Particular solutions in a notched heptagon

The vertices are A(0, 0), B(4, 0), C(6, 1), D(6, 5), E(2, 5), F(0, 4) and G(4, 2), anticlockwise. Enclose the lowest eigenvalues of the continuum −∇² with hard walls.

Bounds are rounded outwards (lower ones down, upper ones up), and the relative error ε is rounded up.

In polar coordinates about a corner, with θ = 0 on the next side and continuous across the polygon, write [ν] = J_ν(1.28r) sin νθ. If ν is a multiple of 180°/angle, this vanishes on both adjacent sides. The sum u of the terms below solves −∇²u = 1.28²u exactly, and is fitted to be small on the walls. Every fit starts from an accurate finite-element estimate of the level.

corner | angle | terms | r, θ at (4.5, 3.5) | value there
A | 26.57° | 0.52[6.776] | 5.701, 37.9° | −0.1460
B | 153.43° | −1.26[1.173] − 0.3[2.346] − 1.49[3.519] | 3.536, 55.3° | 0.2673
C | 116.57° | 0.62[1.544] + 1.51[3.088] | 2.915, 31.0° | 0.7373
D | 90° | 1.99[2] | 2.121, 45.0° | 0.9372
E | 153.43° | −0.93[1.173] + 1.83[2.346] − 2[3.519] | 2.915, 122.5° | −1.4863
F | 53.13° | −1.55[3.388] | 4.528, 20.2° | −0.4127
G | 306.87° | 0.98[0.587] − 1.04[1.173] + 0.58[1.760] + 0.68[2.346] − 0.26[2.933] − 1.17[3.519] | 1.581, 225.0° | 1.1037

side | u at its midpoint, corner by corner | proved bound on its size along the side
AB | −0.357 − 0.117 + 0.236 + 0.383 − 0.170 = −0.025 | 0.043
BC | 0.065 − 0.187 + 0.504 − 0.168 − 0.204 = 0.010 | 0.033
CD | −0.5402 − 0.4147 + 0.2922 + 0.6670 = 0.0043 | 0.012
DE | −0.037 + 0.501 + 0.209 − 0.395 − 0.279 = −0.001 | 0.025
EF | 0.019 + 0.062 − 0.069 − 0.119 + 0.086 = −0.021 | 0.048
FG | 0.008 + 0.480 − 0.280 − 0.287 + 0.085 = 0.006 | 0.039
GA | −0.450 − 0.613 − 0.546 + 0.967 + 0.639 = −0.003 | 0.027

On the disc of radius 1.5 about (4.5, 3.5), the angular mean of u is 1.001 J₀(1.28r), whose square integrates to 1.001²π×1.5²(J₀² + J₁²), with J₀ = 0.270 and J₁ = 0.581 at the rim. So ‖u‖ ≥ 1.70. Then ε = (wall maximum)√area/‖u‖ ≤ 0.048√20/1.70 ≤ 0.13, and Moler–Payne puts a level between 1.28²/(1 ± ε), in [1.44, 1.89]. It is λ₁, since finite elements prove λ₂ ≥ 2.78. Longer sums, with the wavenumber refitted, give:

terms | relative error ε | lower | upper | time
24 | 0.035 | 1.59 | 1.71 | 0.4 s
32 | 0.0032 | 1.641 | 1.653 | 0.5 s
40 | 0.00038 | 1.6464 | 1.6478 | 0.6 s
48 | 5.1×10⁻⁵ | 1.64700 | 1.64717 | 0.7 s

With one corner left out and all 40 terms placed at the others, ε is useless without G (ν = 0.587), 0.023 without E (ν = 1.173), 0.013 without C (ν = 1.544), 0.0083 without B (ν = 1.173), 0.00088 without D (ν = 2), 0.00048 without F (ν = 3.388) and 0.00035 without A (ν = 6.776).

Higher levels are enclosed in the same way, and numbered by finite-element bounds on their neighbours.

level | the one before ≤ | the next ≥ | ε, 48 terms | enclosure
2 | 1.65 | 3.52 | 0.00012 | 2.84750 to 2.84819
3 | 2.85 | 4.70 | 0.0012 | 3.5873 to 3.5960
4 | 3.60 | 5.18 | 0.0012 | 4.795 to 4.807